Density-matrix bounds for butalene (C₆H₄) as its C1–C2 and C5–C6 bonds stretch, (10e, 10o)

The model geometry is planar D2h, with these bond lengths in Å: C1–C2, C5–C6 1.43; C1–C4, C2–C3, C3–C6, C4–C5 1.39; C3–C4 1.59; C1–H1, C2–H2, C5–H3, C6–H4 1.08. Angle: H2–C2–C3 132°. From there C1–C2 and C5–C6 are set to r = 1.3, 1.43, 1.6, 1.7, 1.9, 2 and 2.2 Å, with the other exactly given coordinates fixed. At each point H is the Coulomb Hamiltonian of 10 electrons in the 10 natural orbitals of a ¹Ag CASSCF/6-31G solution, with 15 inner orbitals (5 ag, 3 b₃g, 4 b₁u, 3 b₂u) kept full. This finite model is defined by its integrals in double precision, and its lower bounds say nothing about the continuum.

Orbitals at 1.43 Å (D2h labels; main atomic weights):
1 (ag): σ(C1–C2, C5–C6); C1/C2/C5/C6 2p 69%, C1/C2/C5/C6 2s 26%
2 (b₂u): σ(C1–C2, C5–C6); C1/C2/C5/C6 2p 80%, C1/C2/C5/C6 2s 18%
3 (b₃u): π(C–C); C1/C2/C5/C6 2p 56%, C3/C4 2p 44%
4 (b₁g): π(C1–C2, C5–C6); C1/C2/C5/C6 2p 100%
5 (b₂g): mixed π; C3/C4 2p 55%, C1/C2/C5/C6 2p 44%
6 (b₃u): mixed π; C3/C4 2p 56%, C1/C2/C5/C6 2p 44%
7 (au): π*(C1–C2, C5–C6); C1/C2/C5/C6 2p 100%
8 (b₂g): π*(C–C); C1/C2/C5/C6 2p 56%, C3/C4 2p 44%
9 (b₁u): σ*(C1–C2, C5–C6); C1/C2/C5/C6 2p 57%, C1/C2/C5/C6 2s 40%
10 (b₃g): σ*(C1–C2, C5–C6); C1/C2/C5/C6 2p 62%, C1/C2/C5/C6 2s 36%

E(r) is H's lowest singlet eigenvalue, in millihartree (mEh) from −229.170 hartree. The correlation energy will mean its depth below the restricted Hartree–Fock solution of H that is reached from Φ, the closed-shell determinant of these orbitals with most weight in that state. How do the lower bounds hold up along this path, and do MP2 or coupled cluster fall below them?

Energy bounds are rounded outwards (lower ones down, upper ones up), and MP2, CCSD and CCSD(T) energies towards E. The bounds' gaps, and the percentages that follow, come from the printed numbers.

⟨H⟩ is linear in the one- and two-electron density matrices (the moments), so its minimum under conditions that every state obeys is a lower bound, here certified in interval arithmetic. The minimizing moments are called the optimum. With annihilators a, occupations n = a†a and their total N, ⟨B†B⟩ ≥ 0 for any linear combination B of monomials aa (D), a†a† (Q) or a†a (G). For aaa (T1) or a†aa (T2), the three-electron terms cancel in ⟨B†B + BB†⟩ ≥ 0. The moments are spin-invariant, and obey the sum rules ⟨X(N − 10)⟩ = ⟨XS_z⟩ = 0 for X = 1 or a†a.

Full CI gives the trial state Ψ (¹Ag), which is numerically exact, so the gaps below are the lower bounds' own slack.
r | natural occupations | weight of Φ | correlation energy | E ≤
1.3 Å | 1.99 1.99 1.96 1.90 1.84 0.16 0.10 0.04 0.01 0.01 | 0.84 | 129 | −90.235
1.43 Å | 1.98 1.98 1.95 1.87 1.86 0.14 0.13 0.04 0.02 0.02 | 0.83 | 144 | −145.159
1.6 Å | 1.96 1.96 1.95 1.86 1.83 0.18 0.13 0.05 0.04 0.04 | 0.80 | 168 | −142.84
1.7 Å | 1.95 1.95 1.95 1.86 1.80 0.21 0.13 0.05 0.05 0.05 | 0.77 | 184 | −124.30
1.9 Å | 1.94 1.91 1.91 1.85 1.71 0.30 0.14 0.10 0.09 0.06 | 0.69 | 222 | −77.27
2 Å | 1.94 1.87 1.87 1.85 1.65 0.36 0.14 0.13 0.12 0.06 | 0.64 | 244 | −54.98
2.2 Å | 1.93 1.84 1.76 1.76 1.48 0.53 0.26 0.23 0.16 0.07 | 0.50 | 299 | −21.35

Lower bounds, with each gap as a share of the correlation energy:
r | DQ | DQG | DQG+T1 | DQG+T1+T2
1.3 Å | −2115 (1570%) | −115.3 (19%) | −98.77 (6.6%) | −91.547 (1.0%)
1.43 Å | −2465 (1611%) | −173.4 (20%) | −155.51 (7.2%) | −146.844 (1.2%)
1.6 Å | −2688 (1515%) | −175.6 (20%) | −155.73 (7.7%) | −145.15 (1.4%)
1.7 Å | −2745 (1424%) | −159.7 (19%) | −139.02 (8.0%) | −127.07 (1.5%)
1.9 Å | −2787 (1221%) | −118.1 (18%) | −96.56 (8.7%) | −81.28 (1.8%)
2 Å | −2795 (1123%) | −98.3 (18%) | −76.9 (9.0%) | −59.72 (1.9%)
2.2 Å | −2791 (926%) | −68.4 (16%) | −47.4 (8.7%) | −27.36 (2.0%)
mean seconds | 0.2 | 0.4 | 1.2 | 6.5

Next is the DQG optimum, uncertified. An eigenvalue is the least value of a condition's mean square over B with coefficients of norm 1 (– if above −10⁻⁵).
r | DQG gap | largest difference from Ψ's occupations | T1 eigenvalue | T2 eigenvalue | gap closed by T1
1.3 Å | 25.065 | 0.016 | −0.014 | −0.020 | 66%
1.43 Å | 28.241 | 0.019 | −0.020 | −0.031 | 63%
1.6 Å | 32.76 | 0.022 | −0.026 | −0.039 | 61%
1.7 Å | 35.4 | 0.024 | −0.029 | −0.042 | 58%
1.9 Å | 40.83 | 0.027 | −0.035 | −0.045 | 53%
2 Å | 43.32 | 0.031 | −0.036 | −0.047 | 49%
2.2 Å | 47.05 | 0.060 | −0.042 | −0.056 | 45%

At 1.43 Å, Ψ has the leading weights |2222200000⟩ 0.830, |2221111000⟩ 0.050, |2222020000⟩ 0.024 (digits are occupations of that point's natural orbitals, in order). The DQG optimum violates T1, for example on orbitals 4 [π(C1–C2, C5–C6)], 5 [mixed π] and 7 [π*(C1–C2, C5–C6)]. Take B₁ = a₇↑a₅↓a₅↑ and B₂ = a₇↑a₄↓a₄↑ (braces are anticommutators).
rounded mean of | Ψ | DQG
{B₁†, B₁} = n₅↑n₅↓n₇↑ + (1−n₅↑)(1−n₅↓)(1−n₇↑) = 1 − n₅↑ − n₅↓ − n₇↑ + n₅↑n₅↓ + n₅↑n₇↑ + n₅↓n₇↑ | 0.058 | 0.026
{B₂†, B₂} = n₄↑n₄↓n₇↑ + (1−n₄↑)(1−n₄↓)(1−n₇↑) | 0.009 | 0.010
{B₁†, B₂} = [n₇↑ + (1−n₇↑)]a†₅↑a†₅↓a₄↓a₄↑ = a†₅↑a†₅↓a₄↓a₄↑ | 0.017 | 0.027
In the last column the cross term's size exceeds the Cauchy–Schwarz limit √(0.026×0.010) = 0.016. For B = B₁ − B₂, ⟨B†B + BB†⟩ = 0.026 + 0.010 − 2×0.027 = −0.018, against 0.033 in Ψ. Alone, this 2×2 block gives E ≥ −173.2, closing 0.7% of the gap.

That optimum also violates T2, for example on orbitals 4 [π(C1–C2, C5–C6)], 6 [mixed π] and 7 [π*(C1–C2, C5–C6)]. Take B₁ = a†₇↑a₆↑a₄↑ and B₂ = a†₆↓a₇↓a₄↑.
rounded mean of | Ψ | DQG
{B₁†, B₁} = n₄↑n₆↑(1−n₇↑) + (1−n₄↑)(1−n₆↑)n₇↑ = n₇↑ + n₄↑n₆↑ − n₄↑n₇↑ − n₆↑n₇↑ | 0.068 | 0.037
{B₂†, B₂} = n₄↑(1−n₆↓)n₇↓ + (1−n₄↑)n₆↓(1−n₇↓) | 0.020 | 0.012
{B₁†, B₂} = [n₄↑ + (1−n₄↑)]a†₆↑a†₆↓a₇↓a₇↑ = a†₆↑a†₆↓a₇↓a₇↑ | 0.018 | 0.027
In the last column the cross term's size exceeds the Cauchy–Schwarz limit √(0.037×0.012) = 0.021. For B = B₁ − 2B₂, ⟨B†B + BB†⟩ = 0.037 + 4×0.012 − 4×0.027 = −0.023, against 0.076 in Ψ. Alone, this 2×2 block gains next to nothing.

At 2.2 Å, where the DQG gap is largest in mEh, Ψ has the leading weights |2222200000⟩ 0.496, |2222020000⟩ 0.115, |2122110010⟩ 0.058. The DQG optimum violates T1, for example on orbitals 2 [mixed π], 5 [π(C1–C2, C5–C6)] and 6 [π*(C1–C2, C5–C6)]. Take B₁ = a₅↓a₅↑a₂↑ and B₂ = a₆↓a₆↑a₂↑.
rounded mean of | Ψ | DQG
{B₁†, B₁} = n₂↑n₅↑n₅↓ + (1−n₂↑)(1−n₅↑)(1−n₅↓) = 1 − n₂↑ − n₅↑ − n₅↓ + n₂↑n₅↑ + n₂↑n₅↓ + n₅↑n₅↓ | 0.632 | 0.672
{B₂†, B₂} = n₂↑n₆↑n₆↓ + (1−n₂↑)(1−n₆↑)(1−n₆↓) | 0.181 | 0.109
{B₁†, B₂} = [n₂↑ + (1−n₂↑)]a†₅↑a†₅↓a₆↓a₆↑ = a†₅↑a†₅↓a₆↓a₆↑ | −0.324 | −0.303
In the last column the cross term's size exceeds the Cauchy–Schwarz limit √(0.672×0.109) = 0.271. For B = B₁ + 2B₂, ⟨B†B + BB†⟩ = 0.672 + 4×0.109 − 4×0.303 = −0.104, against 0.060 in Ψ. Alone, this 2×2 block gives E ≥ −68.1, closing 0.6% of the gap.

That optimum also violates T2, for example on orbitals 1 [π(C–C)], 6 [π*(C1–C2, C5–C6)] and 9 [mixed π]. For B = a†₆↓a₉↑a₁↑, {B†, B} = n₁↑(1−n₆↓)n₉↑ + (1−n₁↑)n₆↓(1−n₉↑) = n₆↓ − n₁↑n₆↓ + n₁↑n₉↑ − n₆↓n₉↑ has the mean 0.030 in Ψ, but −0.015 in that optimum. Alone, this inequality gives E ≥ −68.2, closing 0.4% of the gap.

MP2, CCSD (iterated from the CISD amplitudes) and CCSD(T) are floating-point values for the same H, on the restricted Hartree–Fock solution that Φ relaxes to. A value below a lower bound is marked with the first rung that shows it. A ? means that the printed bounds do not decide. Unmarked values lie above E.
r | HOMO–LUMO gap (hartree) | MP2 | CCSD | CCSD(T)
1.3 Å | 0.43 | −45.9 | −89.02 | −90.50 ?
1.43 Å | 0.44 | −97.3 | −143.51 | −145.253 ?
1.6 Å | 0.41 | −88.2 | −140.5 | −142.75
1.7 Å | 0.39 | −65.1 | −121.5 | −124.13
1.9 Å | 0.33 | −7.4 | −73.8 | −77.48 ?
2 Å | 0.30 | 21.3 | −52.0 | −56.43 ?
2.2 Å | 0.26 | 71.2 | −29.6 < DQG+T1+T2 | −37.2 < DQG+T1+T2
CCSD is below this H's exact energy at 2.2 Å, by at least −27.36 − (−29.6) = 2.24 mEh (0.75% of the correlation energy). CCSD(T) is below this H's exact energy at 2.2 Å, by at least −27.36 − (−37.2) = 9.84 mEh (3.3% of the correlation energy).

One point's lower bound and another's upper bound enclose E(2.2 Å) − E(1.43 Å), which the trial energies put at 123.809.
conditions | at least | at most | width over that
DQG | −68.4 − (−145.159) = 76.759 | −21.35 − (−173.4) = 152.05 | 61%
DQG+T1 | −47.4 − (−145.159) = 97.759 | −21.35 − (−155.51) = 134.16 | 29%
DQG+T1+T2 | −27.36 − (−145.159) = 117.799 | −21.35 − (−146.844) = 125.494 | 6.2%
DQG+T1+T2 proves that 1.43 Å is the lowest of these points in this orbital space, whereas DQG+T1 cannot rule out 1.6 Å.